Is there a gap in a qutrit chain with the moves 001 ↔ 200, 002 ↔ 010 and 011 ↔ 120?

Each site of an infinite chain has the states |0⟩, |1⟩, |2⟩, and H = Σhᵢ, where hᵢ acts on 3 consecutive sites as P₁ + P₂ + P₃ + P₄, with orthogonal projectors on
P₁: |001⟩ − |200⟩
P₂: |002⟩ + 3|010⟩
P₃: |011⟩ − |120⟩
P₄: the span of |100⟩, |202⟩
Bound Δ, the infimum of the positive spectrum over all finite defects and domain walls between zero-energy states.

All bounds are rounded outwards (lower ones down, upper ones up).

The moves conserve the count N(1) + N(2). Up to period 3, the repeating patterns on which no term acts are 0, 1, 2, 12, 021, 112 and 122.

On 4 sites, h₁+h₂ splits the strings on which it acts into connected classes. Those with the lowest nonzero levels are:
0002 0010 2000: [[1,3,0], [3,14,−5], [0,−5,5]]/10, characteristic polynomial x(20x² − 40x + 11), eigenvalues 0, (10 − 3√5)/10, (10 + 3√5)/10
0011 0120 2001 2200: [[2,−1,−1,0], [−1,1,0,0], [−1,0,2,−1], [0,0,−1,1]]/2, characteristic polynomial x(x − 1)(2x² − 4x + 1), eigenvalues 0, (2 − √2)/2, 1, (2 + √2)/2
0020 0100: [[1,3], [3,19]]/10, characteristic polynomial 10x² − 20x + 1, eigenvalues (10 − 3√10)/10, (10 + 3√10)/10
0110 1001 1200: [[1,0,−1], [0,3,−1], [−1,−1,2]]/2, characteristic polynomial (x − 1)(4x² − 8x + 1), eigenvalues (2 − √3)/2, 1, (2 + √3)/2
0112 1202: [[1,−1], [−1,3]]/2, characteristic polynomial 2x² − 4x + 1, eigenvalues (2 − √2)/2, (2 + √2)/2

On 5 sites, h₁+h₂+h₃ has these lowest classes:
00001 00200 01000: [[5,−5,0], [−5,6,3], [0,3,19]]/10, characteristic polynomial (x − 1)(20x² − 40x + 1), eigenvalues (10 − √95)/10, 1, (10 + √95)/10
00011 00120 02001 02200 20020 20100: [[10,−5,−5,0,0,0], [−5,10,0,0,−5,0], [−5,0,10,−5,0,0], [0,0,−5,5,0,0], [0,−5,0,0,6,3], [0,0,0,0,3,19]]/10, characteristic polynomial 160x⁶ − 960x⁵ + 2128x⁴ − 2112x³ + 890x² − 116x + 1, eigenvalues 0.00926, 0.208, 0.698, 1.30, …
00020 00100 20000: [[1,3,0], [3,24,−5], [0,−5,5]]/10, characteristic polynomial 20x³ − 60x² + 23x − 1, eigenvalues 0.0499, 0.392, 2.56
00021 00101 20001 20200 (and 1 more with this spectrum): [[1,3,0,0], [3,14,−5,0], [0,−5,10,−5], [0,0,−5,15]]/10, characteristic polynomial 40x⁴ − 160x³ + 192x² − 64x + 1, eigenvalues 0.0164, 0.518, 1.48, 1.98
the 9 strings connected to 00022: eigenvalues 0.00118, 0.0535, 0.199, 0.417, …
00202 00210 01002 01010: [[11,0,3,0], [0,1,0,3], [3,0,20,3], [0,3,3,18]]/10, characteristic polynomial (x − 1)(50x³ − 200x² + 200x − 9), eigenvalues 0.0472, 1, 1.67, 2.28

Lower bounds. Let εₘ be the least nonzero level of m consecutive terms with open ends. Terms more than 2 apart commute, so their products are ≥ 0, and ‖h‖ ≤ 1. Squaring the block and adding its translates, as Knabe did, then gives Δ ≥ (mεₘ − 2²)/(m − 2), which no length below makes positive. A semidefinite program also looks for a γ for which H² − γH splits into positive m-term pieces and positive distant products, so Δ ≥ γ.
m | largest matrix | εₘ ≥ | in the class of | unknowns in the program | γ | seconds
3 | 9 | 0.00118 | 00022 | 41 | fails (≈ −0.97) | 0.09
4 | 23 | 0.00127 | 000111 | 272 | fails (≈ −0.53) | 0.3
5 | 46 | 0.00128 | 0001112 | – | not run | 0.2
6 | 105 | 0.00128 | 00011122 | – | not run | 0.5

Upper bounds. H maps a finite defect in such patterns only to other shapes and positions of it, and any positive level among these is at least Δ (z is the Bloch phase per step, tried at ±1). A search of dozens of defects for low levels gave these examples:
- …111 000… cannot move. On it H = 1.
- …000 1 000… and …000 2 000… form a closed class, which travels in steps of 3. On it 10H = [[24,−5+3z⁻¹], [−5+3z,6]]. At z = −1 the lowest level is (15 − √145)/10 ≤ 0.2959.
- …1212 0 111… only hops, in steps of 2. On it 2H = 2 − z − z⁻¹. Its rank is 0 at z = 1 but 1 at z = −1. So a band rises continuously from zero, as about 2.0 times the squared change in wave number.

Hence Δ = 0, and no block of any length could give a positive bound.